A lower bound from an effective Hamiltonian: 6 electrons in 6 orbitals of formaldehyde beside beryllium dihydride, 2.90 Å apart

Formaldehyde beside beryllium dihydride, stacked in parallel 2.90 Å apart (atoms 1 to 4 are the first one's). Its heavy atoms lie in the xy plane. Bond lengths in Å: C–O 1.19. We keep 6 electrons in 6 atom-centred combinations of RHF/def2-SVP orbitals, and freeze the other 16. They are 1 = sp(O), 2 = p(C), 3 = p(O), 4 = pz(O), 5 = pz(Be), 6 = p(Be).
H = Σ h_pq E_pq + ½ Σ (pq|rs) (E_pq E_rs − δ_qr E_ps), where E_pq = a†_p↑ a_q↑ + a†_p↓ a_q↓. It is defined by these rounded integrals, in millihartree, with h_pq = h_qp and (pq|rs) = (qp|rs) = (rs|pq). Any others are small, and are set to zero.
h11 = −4128, h22 = −2168, h33 = −3838, h44 = −3747, h55 = −887, h66 = −983, h12 = −5, h13 = 5, h16 = −67, h23 = −123, h26 = 58, h36 = 5, h45 = 14
(11|11) = 882, (11|22) = 327, (11|33) = 745, (11|44) = 711, (11|55) = 164, (11|66) = 181, (22|22) = 640, (22|33) = 381, (22|44) = 377, (22|55) = 172, (22|66) = 194, (33|33) = 822, (33|44) = 711, (33|55) = 170, (33|66) = 192, (44|44) = 758, (44|55) = 166, (44|66) = 184, (55|55) = 366, (55|66) = 333, (66|66) = 377
(12|12) = 4, (13|13) = 107, (14|14) = 99, (23|23) = 7, (34|34) = 39, (56|56) = 20
(11|16) = 7, (11|23) = −22, (11|36) = 6, (11|45) = −4, (22|16) = 4, (22|23) = −5, (22|26) = 6, (33|16) = 8, (33|23) = −12, (33|36) = 7, (33|45) = −4, (44|16) = 7, (44|23) = −9, (44|36) = 5, (44|45) = −5, (55|13) = −13, (55|16) = −6, (66|13) = −17, (66|16) = −7
(12|13) = −12, (13|36) = 4

The aim is a lower bound on the lowest singlet level of one symmetry from a small matrix. The search is for the few configurations that have to be treated exactly. The exact low levels and their states were computed first, by diagonalization. No proof relies on them, but they were used to pose the problem, and help to choose the symmetry, where to start, which bounds to try or keep and when to stop. A ket such as |2ud200⟩ is the normalized, spin-adapted configuration with those occupations n1, n2, …, where u and d are single electrons that raise and lower the running spin by ½ (Condon–Shortley phases, creators in orbital order). Numbers are shown rounded, so 0.00 need not be exactly zero, and bounds are rounded outwards. Any number whose inputs aren't all shown comes from unrounded values, and a list of the lowest or largest may stop within a tie.

Setting up
Every term of H conserves the parity of n4 + n5. E₁ ≤ E₂ ≤ … are the levels of H on the 95 singlet configurations of 6 electrons with n4 + n5 even.
Measure energies from ⟨2ud200|H|2ud200⟩ = −12912. The mean field of |2ud200⟩, F_pq = h_pq + Σ_r n_r [(pq|rr) − ½(pr|rq)], has F11 = −906.5, F22 = −66.5, F33 = −283.5, F44 = −597.5, F55 = 115, F66 = 133, F16 = −36, F23 = −181.5, F26 = 61 and F36 = 30.5, with the rest at most 5 in size.
The lowest diagonal energies:
  |2ud200⟩ at 0
  ⟨202200|H|202200⟩ = F33 − F22 + ½(22|22) + ½(33|33) − (22|33) − (23|23) = −283.5 + 66.5 + ½·640 + ½·822 − 381 − 7 = 126 (p(C) → p(O))
  ⟨20u20d|H|20u20d⟩ = F66 − F22 + ½(22|22) − (22|66) − 1.5(23|23) = 133 + 66.5 + ½·640 − 194 − 1.5·7 = 315 (p(C) → p(Be))
  |ud2200⟩ at 338, |202ud0⟩ at 356

Round 1
Gershgorin's theorem, with positive weights w, comes from a square (w_g c_f ± w_f c_g)² in the amplitudes of each two coupled configurations. Outside a chosen model space, it puts H above the diagonal matrix G_f = H_ff − R_f/w_f, with R_f = Σ |H_fg| w_g over the others outside. If the model space has m configurations, then by min-max level m + 1 is at least the lowest row G_f.
Take |2ud200⟩ as the model space. To reach a target t, start at w = 1 and keep raising each weight to the first whole number above R_f/(H_ff − t).
Take the target t = 60, the best for the fold below of ten that were tried, each raised by bisection as far as limited weights allow. Seven rows fall short, the worst needing 124/66 = 1.9 for |202200⟩, 427/296 = 1.4 for |202ud0⟩ and 791/486.5 = 1.6 for |2udud0⟩. The weights settle at 7 for |202200⟩; 5 for |202ud0⟩; 4 for |20u20d⟩ and |2udud0⟩; 3 for |u0220d⟩ and |2u020d⟩; 2 for |ud2200⟩, |220200⟩, |2u200d⟩, |udu20d⟩ and |uud20d⟩; 1 elsewhere. For example:
  |202200⟩: 126 − (48·4 to |20u20d⟩ + 48·3 to |u0220d⟩ + 82 to 4 others)/7 = 66
Solving numerically puts the best energy e for the fold below near −304. For comparison, first take e = 0.
Let i and j run over a model space, and on the span of the other configurations let H be at least a diagonal matrix with entries b_f > e. Completing the square in their amplitudes folds them into the effective Hamiltonian M_ij = H_ij − Σ_f H_if H_fj/(b_f − e) (Löwdin's partitioning). As H − e has no more negative eigenvalues than M − e, and M falls as e rises, level k is at least the lesser of e and M's k-th eigenvalue.
Fold into |2ud200⟩, with b_f = G_f and e = 0. The largest terms:
  |220200⟩: coupling −252; H_ff = 560, b_f − e = 296
  |202200⟩: coupling −262; H_ff = 126, b_f − e = 66
  |20u20d⟩: coupling 58; H_ff = 315, b_f − e = 60
  |uud20d⟩: coupling −47; H_ff = 960, b_f − e = 337
Then:
  M11 = 0 − 262²/66 − 252²/296 − 58²/60 − … = −1315.4
So E₁ ≥ −1315.4. As e falls from 0, M rises at the rate Σ H_1f²/(b_f − e)² = 17.3 at first, so the two meet below −1315/18.3 = −71, rounded up.
Fold into |2ud200⟩, with b_f = G_f and e = −304. The largest terms:
  |220200⟩: coupling −252; H_ff = 560, b_f − e = 600
  |202200⟩: coupling −262; H_ff = 126, b_f − e = 370
  |20u20d⟩: coupling 58; H_ff = 315, b_f − e = 364
  |uud20d⟩: coupling −47; H_ff = 960, b_f − e = 641
Then:
  M11 = 0 − 262²/370 − 252²/600 − 58²/364 − … = −305.7
So E₁ ≥ −305.7.
A configuration with the coupling v to M's eigenvector costs the bound v²/(b_f − e), against a second-order estimate of v²/(H_ff − e). Moving it into the model space should save about the difference, but moving in a low configuration may instead raise every b_f.
Candidates:
  |220200⟩: H_ff = 560, v = −251.7, cost 106, estimate 73
  |202200⟩: H_ff = 126, v = −261.6, cost 185, estimate 159
  |20u20d⟩: H_ff = 315, v = 58, cost 9.2, estimate 5.4
Moving in each one, with a new scan of the targets for each, but keeping equal weights where they do nearly as well:
  |220200⟩, with t = 70: E₁ ≥ −285.3
  |202200⟩, with equal weights: E₁ ≥ −303.1
  |20u20d⟩, with t = 90: E₁ ≥ −313.4

Round 2
Take |2ud200⟩ and |220200⟩ as the model space.
Take the target t = 70. Six rows fall short, the worst needing 117/56 = 2.1 for |202200⟩, 427/286 = 1.5 for |202ud0⟩ and 791/476.5 = 1.7 for |2udud0⟩. The weights settle at 8 for |202200⟩; 5 for |202ud0⟩; 4 for |20u20d⟩ and |2udud0⟩; 3 for |u0220d⟩; 2 for |ud2200⟩, |2u020d⟩, |2u200d⟩, |udu20d⟩ and |uud20d⟩; 1 elsewhere. For example:
  |202200⟩: 126 − (48·4 to |20u20d⟩ + 48·3 to |u0220d⟩ + 68 to 3 others)/8 = 75.5
Fold into |2ud200⟩ and |220200⟩, with b_f = G_f and e = −285.3. The largest terms:
  |2u020d⟩: couplings 27, 91; H_ff = 625, b_f − e = 370
  |202200⟩: couplings −262, 7; H_ff = 126, b_f − e = 361
  |20u20d⟩: couplings 58, 0; H_ff = 315, b_f − e = 377
  |uud20d⟩: couplings −47, 0; H_ff = 960, b_f − e = 629
  |022200⟩: couplings 17, 107; H_ff = 1410, b_f − e = 1414
Then:
  M11 = 0 − 262²/361 − 58²/377 − 47²/629 − … = −205.1
  M22 = 560 − 91²/370 − 107²/1414 − 39²/479 − … = 523.9
  M12 = −251.7 − 27·91/370 + 262·7/361 − 17·107/1414 + … = −254.6
M's lower triangle:
  |2ud200⟩: −205.1
  |220200⟩: −254.6, 523.94
Its eigenvalues are −285.2 and 604.05. So E₁ ≥ −285.3.
The eigenvector for E₁ is (0.95, 0.30). Candidates:
  |2u020d⟩: H_ff = 625, v = 53, cost 7.6, estimate 3.1
  |202200⟩: H_ff = 126, v = −247.5, cost 170, estimate 149
  |20u20d⟩: H_ff = 315, v = 55.3, cost 8.1, estimate 5.1
Moving in each pair, with a new scan of the targets for each:
  |2u020d⟩ and |202200⟩, with t = 50: E₁ ≥ −278.7
  |2u020d⟩ and |20u20d⟩, with t = 90: E₁ ≥ −283.1
  |202200⟩ and |20u20d⟩, with t = 50: E₁ ≥ −278.3

Round 3
Take |2ud200⟩, |220200⟩, |202200⟩ and |20u20d⟩ as the model space.
Take the target t = 50. Three rows fall short, needing 306/288 = 1.1 for |ud2200⟩, 417/306 = 1.4 for |202ud0⟩ and 791/496.5 = 1.6 for |2udud0⟩. The weights settle at 3 for |202ud0⟩ and |2udud0⟩; 2 for |ud2200⟩, |u0220d⟩ and |uud20d⟩; 1 elsewhere. For example:
  |2udud0⟩: 546.5 − (249·3 to |202ud0⟩ + 239 to |220ud0⟩ + 303 to 13 others)/3 = 117
Fold into |2ud200⟩, |220200⟩, |202200⟩ and |20u20d⟩, with b_f = G_f and e = −278.3. The largest terms:
  |222000⟩: couplings 0, 39, 0, 0; H_ff = 564, b_f − e = 562
  |2u020d⟩: couplings 27, 91, 0, −173; H_ff = 625, b_f − e = 561
  |u2020d⟩: couplings 0, −54, 0, 0; H_ff = 1787, b_f − e = 1308
  |uud20d⟩: couplings −47, 0, 0, 0; H_ff = 960, b_f − e = 773
  |u0220d⟩: couplings 0, 0, −48, 12; H_ff = 616, b_f − e = 511
  |022200⟩: couplings 17, 107, 4, 0; H_ff = 1410, b_f − e = 1439
Then:
  M11 = 0 − 47²/773 − 21²/332 − 27²/561 − … = −5.8
  M22 = 560 − 91²/561 − 107²/1439 − 39²/562 − … = 532.5
  M33 = 126 − 48²/511 − 9.9²/329 − 7.1²/434 − … = 121.1
  M44 = 315 − 173²/561 − 53²/1417 − 38²/1267 − … = 258.0
  M24 = 0 + 90.5·173/561 = 27.9
M's lower triangle:
  |2ud200⟩: −5.8
  |220200⟩: −257.4, 532.5
  |202200⟩: −261.76, 6.7, 121.05
  |20u20d⟩: 66.8, 27.9, 49.2, 258.0
Its eigenvalues are −278.2, 252.7, 272.1 and 659.1. So E₁ ≥ −278.3.

A trial state for E₁
Let ψ be the normalized lowest state in a trial space of selected configurations, with the mean μ (an upper bound), the residual r = (H − μ)ψ and the variance σ² = |r|². Select |2ud200⟩, |220200⟩, |202200⟩ and |20u20d⟩. Then μ = −263.8 and σ² = 8770. Here ψ = 0.79|2ud200⟩ + 0.54|202200⟩ + 0.24|220200⟩ − 0.12|20u20d⟩.
The largest |r| are 65 on |2u020d⟩, 41 on |022200⟩ and 37 on |uud20d⟩. Add all above 20, and then any whose new residuals are above it, which takes the trial space from four to 10 configurations. Then μ = −273.2 and σ² = 609.

Result
So E₁ lies in [−278.3, −273.2], a window of 5.1. Diagonalization gives E₁ = −273.72 and E₂ = 160 (computed).

A second case: 6 electrons in 6 orbitals of formaldehyde beside beryllium dihydride, 3.60 Å apart

Formaldehyde beside beryllium dihydride, stacked in parallel 3.60 Å apart (atoms 1 to 4 are the first one's). Its heavy atoms lie in the xy plane. Bond lengths in Å: C–O 1.19. We keep 6 electrons in 6 localized RHF/def2-SVP orbitals, and freeze the other 16. Filled in the mean field: 1 = sp(O), 2 = πy(C–O), 3 = pz(O). Empty: 4 = pz(Be), 5 = πy*(C–O), 6 = p(Be).
Now H has these integrals:
h11 = −4122, h22 = −3355, h33 = −3742, h44 = −719, h55 = −2631, h66 = −796, h12 = −1, h15 = 3, h16 = 46, h25 = 755, h26 = −122, h34 = 14, h56 = 76
(11|11) = 880, (11|22) = 575, (11|33) = 710, (11|44) = 137, (11|55) = 493, (11|66) = 151, (22|22) = 580, (22|33) = 582, (22|44) = 143, (22|55) = 532, (22|66) = 159, (33|33) = 758, (33|44) = 138, (33|55) = 502, (33|66) = 152, (44|44) = 365, (44|55) = 141, (44|66) = 329, (55|55) = 564, (55|66) = 156, (66|66) = 369
(12|12) = 59, (13|13) = 98, (15|15) = 51, (23|23) = 26, (25|25) = 159, (35|35) = 14, (46|46) = 19
(11|16) = −14, (11|25) = −205, (11|26) = 26, (11|56) = −16, (22|16) = −6, (22|25) = −92, (22|26) = 24, (22|56) = −8, (33|16) = −10, (33|25) = −162, (33|26) = 26, (33|34) = −4, (33|56) = −13, (44|12) = −7, (44|15) = 7, (44|26) = −8, (55|16) = −5, (55|26) = 22, (66|12) = −8, (66|15) = 8, (66|26) = −9
(12|15) = −53, (12|16) = 4, (15|16) = −4, (16|25) = 5, (23|35) = −17, (25|26) = −7, (25|56) = 12

The aim is a lower bound on the lowest singlet level of one symmetry from a small matrix. The search is for the few configurations that have to be treated exactly. Again the exact levels and states were used to pose the problem, and help to choose the symmetry, where to start, which bounds to try or keep and when to stop.

Setting up
Every term of H conserves the parity of n3 + n4. E₁ ≤ E₂ ≤ … are the levels of H on the 95 singlet configurations of 6 electrons with n3 + n4 even.
Measure energies from ⟨222000|H|222000⟩ = 2h11 + 2h22 + 2h33 + (11|11) + (22|22) + (33|33) + 4(11|22) + 4(11|33) + 4(22|33) − 2(12|12) − 2(13|13) − 2(23|23) = −2·4122 − 2·3355 − 2·3742 + 880 + 580 + 758 + 4·575 + 4·710 + 4·582 − 2·59 − 2·98 − 2·26 = −13118. The mean field of |222000⟩ has F11 = −829, F22 = −546, F33 = −524, F44 = 117, F55 = 199, F66 = 128, F34 = 10 and F56 = 13, with the rest at most 3 in size.
The lowest diagonal energies:
  |222000⟩ at 0
  ⟨22ud00|H|22ud00⟩ = F44 − F33 − (33|44) = 117 + 524 − 138 = 503 (pz(O) → pz(Be))
  ⟨2u200d|H|2u200d⟩ = F66 − F22 − (22|66) = 128 + 546 − 159 = 515 (πy → p(Be))
  |2u20d0⟩ at 531

Round 1
Take |222000⟩ as the model space.
Take the target t = 120, the best for the fold below of ten that were tried, each raised by bisection as far as limited weights allow. Two rows fall short, needing 665/383 = 1.7 for |22ud00⟩ and 696/686 = 1.0 for |u2200d⟩. The weights settle at 3 for |22ud00⟩; 2 for |u2200d⟩, |2udud0⟩, |2uudd0⟩ and |20ud20⟩; 1 elsewhere. For example:
  |22ud00⟩: 503 − (176·2 to |2uudd0⟩ + 159·2 to |20ud20⟩ + 456 to 14 others)/3 = 128
Solving numerically puts the best energy e for the fold below near −49. For comparison, first take e = 0.
Fold into |222000⟩, with b_f = G_f and e = 0. The largest terms:
  |22ud00⟩: coupling 14; H_ff = 503, b_f − e = 128
  |220020⟩: coupling 14; H_ff = 788, b_f − e = 545
  |202020⟩: coupling 159; H_ff = 824, b_f − e = 510
  |022020⟩: coupling 51; H_ff = 1630, b_f − e = 1300
Then:
  M11 = 0 − 159²/510 − 51²/1300 − 14²/128 − … = −54.1
So E₁ ≥ −54.1. As e falls from 0, M rises at the rate Σ H_1f²/(b_f − e)² = 0.11 at first, so the two meet below −54/1.11 = −48.
Fold into |222000⟩, with b_f = G_f and e = −49. The largest terms:
  |22ud00⟩: coupling 14; H_ff = 503, b_f − e = 177
  |220020⟩: coupling 14; H_ff = 788, b_f − e = 594
  |202020⟩: coupling 159; H_ff = 824, b_f − e = 559
  |022020⟩: coupling 51; H_ff = 1630, b_f − e = 1349
Then:
  M11 = 0 − 159²/559 − 51²/1349 − 14²/177 − … = −49.12
So E₁ ≥ −49.2.
Candidates:
  |22ud00⟩: H_ff = 503, v = 14, cost 1.1, estimate 0.36
  |2uudd0⟩: H_ff = 1027.5, v = 0, cost 0, estimate 0
  |202020⟩: H_ff = 824, v = 159, cost 45, estimate 29
Moving in each one, with a new scan of the targets for each, but keeping equal weights where they do nearly as well:
  |22ud00⟩, with equal weights: E₁ ≥ −47.43
  |2uudd0⟩, with equal weights: E₁ ≥ −52.45
  |202020⟩, with t = 250: E₁ ≥ −34.26

Round 2
Take |222000⟩ and |202020⟩ as the model space.
Take the target t = 250. Four rows fall short, the worst needing 665/253 = 2.6 for |22ud00⟩, 347/265 = 1.3 for |2u200d⟩ and 696/556 = 1.3 for |u2200d⟩. The weights settle at 8 for |22ud00⟩; 4 for |2udud0⟩ and |2uudd0⟩; 3 for |20ud20⟩; 2 for |2u200d⟩ and |u2200d⟩; 1 elsewhere. For example:
  |22ud00⟩: 503 − (176·4 to |2uudd0⟩ + 126·4 to |2udud0⟩ + 681 to 14 others)/8 = 267
Fold into |222000⟩ and |202020⟩, with b_f = G_f and e = −34.26. The largest terms:
  |220020⟩: couplings 14, 26; H_ff = 788, b_f − e = 605
  |2u20d0⟩: couplings −1.4, 129; H_ff = 531, b_f − e = 319
  |2u200d⟩: couplings 2.8, 17; H_ff = 515, b_f − e = 371
  |2020ud⟩: couplings −9.9, 31; H_ff = 932, b_f − e = 527
  |022020⟩: couplings 51, 59; H_ff = 1630, b_f − e = 1394
Then:
  M11 = 0 − 51²/1394 − 14²/301 − 14²/605 − … = −3.41
  M22 = 824 − 129²/319 − 59²/1394 − 31²/527 − … = 765.07
  M12 = 159 − 51·59/1394 − 14·26/605 + 9.9·31/527 + … = 157.02
M's lower triangle:
  |222000⟩: −3.408
  |202020⟩: 157.02, 765.07
Its eigenvalues are −34.25 and 795.915. So E₁ ≥ −34.26.
The eigenvector for E₁ is (0.98, −0.19). Candidates:
  |22ud00⟩: H_ff = 503, v = 14, cost 0.64, estimate 0.36
  |2u20d0⟩: H_ff = 531, v = −26, cost 2.2, estimate 1.2
  |2uudd0⟩: H_ff = 1027.5, v = 0, cost 0, estimate 0
  |2020ud⟩: H_ff = 932, v = −16, cost 0.47, estimate 0.26
Moving in each pair, with a new scan of the targets for each, but keeping equal weights where they do nearly as well:
  |22ud00⟩ and |2u20d0⟩, with equal weights: E₁ ≥ −33.23
  |22ud00⟩ and |2uudd0⟩, with t = 340: E₁ ≥ −33.33
  |22ud00⟩ and |2020ud⟩, with t = 380: E₁ ≥ −33.27
  |2u20d0⟩ and |2uudd0⟩, with t = 380: E₁ ≥ −33.22
  |2u20d0⟩ and |2020ud⟩, with t = 250: E₁ ≥ −33.29
  |2uudd0⟩ and |2020ud⟩, with t = 380: E₁ ≥ −33.23

Round 3
Take |222000⟩, |202020⟩, |2u20d0⟩ and |2uudd0⟩ as the model space.
Take the target t = 380. Five rows fall short, the worst needing 489/123 = 4.0 for |22ud00⟩, 340/135 = 2.5 for |2u200d⟩ and 686/426 = 1.6 for |u2200d⟩. The weights settle at 8 for |22ud00⟩; 4 for |2u200d⟩; 3 for |u2200d⟩ and |2udud0⟩; 2 for |u220d0⟩, |2020ud⟩, |2200ud⟩, |u2udd0⟩, |ud20ud⟩, |uu20dd⟩, |20ud20⟩ and |u0202d⟩; 1 elsewhere. For example:
  |22ud00⟩: 503 − (126·3 to |2udud0⟩ + 159·2 to |20ud20⟩ + 216 to 13 others)/8 = 389
Fold into |222000⟩, |202020⟩, |2u20d0⟩ and |2uudd0⟩, with b_f = G_f and e = −33.22. The largest terms:
  |22ud00⟩: couplings 14, 0, 0, 176; H_ff = 503, b_f − e = 422
  |220020⟩: couplings 14, 26, 24, 0; H_ff = 788, b_f − e = 573
  |2udud0⟩: couplings 0, 0, −7.1, −126; H_ff = 906.5, b_f − e = 431
  |20ud20⟩: couplings 0, 14, 0, 310; H_ff = 1471, b_f − e = 531
  |022020⟩: couplings 51, 59, 75, 0; H_ff = 1630, b_f − e = 1463
  |02ud20⟩: couplings 0, 0, 0, 65; H_ff = 2473, b_f − e = 1622
Then:
  M11 = 0 − 51²/1463 − 14²/422 − 14²/573 − … = −3.03
  M22 = 824 − 59²/1463 − 31²/636 − 26²/573 − … = 817.66
  M33 = 531 − 75²/1463 − 24²/573 − 10²/419 − … = 525.29
  M44 = 1027.50 − 310²/531 − 176²/422 − 126²/431 − … = 731.10
  M24 = 0 − 14.14·310/530.5 = −8.26
M's lower triangle:
  |222000⟩: −3.03
  |202020⟩: 156.51, 817.655
  |2u20d0⟩: −4.54, 123.64, 525.294
  |2uudd0⟩: −5.91, −8.26, 10.19, 731.10
Its eigenvalues are −33.21, 485.54, 731.59 and 887.10. So E₁ ≥ −33.22.

A trial state for E₁
Select |222000⟩, |202020⟩, |2u20d0⟩ and |2uudd0⟩. Then μ = −30.76 and σ² = 2430. Here ψ = 0.98|222000⟩ − 0.19|202020⟩ + 0.05|2u20d0⟩ + ….
The largest |r| are 42 on |022020⟩, 15 on |2020ud⟩ and 14 on |22ud00⟩. Add all above 10, which takes the trial space from four to seven configurations. Then μ = −32.45 and σ² = 225.

Result
So E₁ lies in [−33.22, −32.4], a window of 0.82. Diagonalization gives E₁ = −32.659 and E₂ = 427 (computed).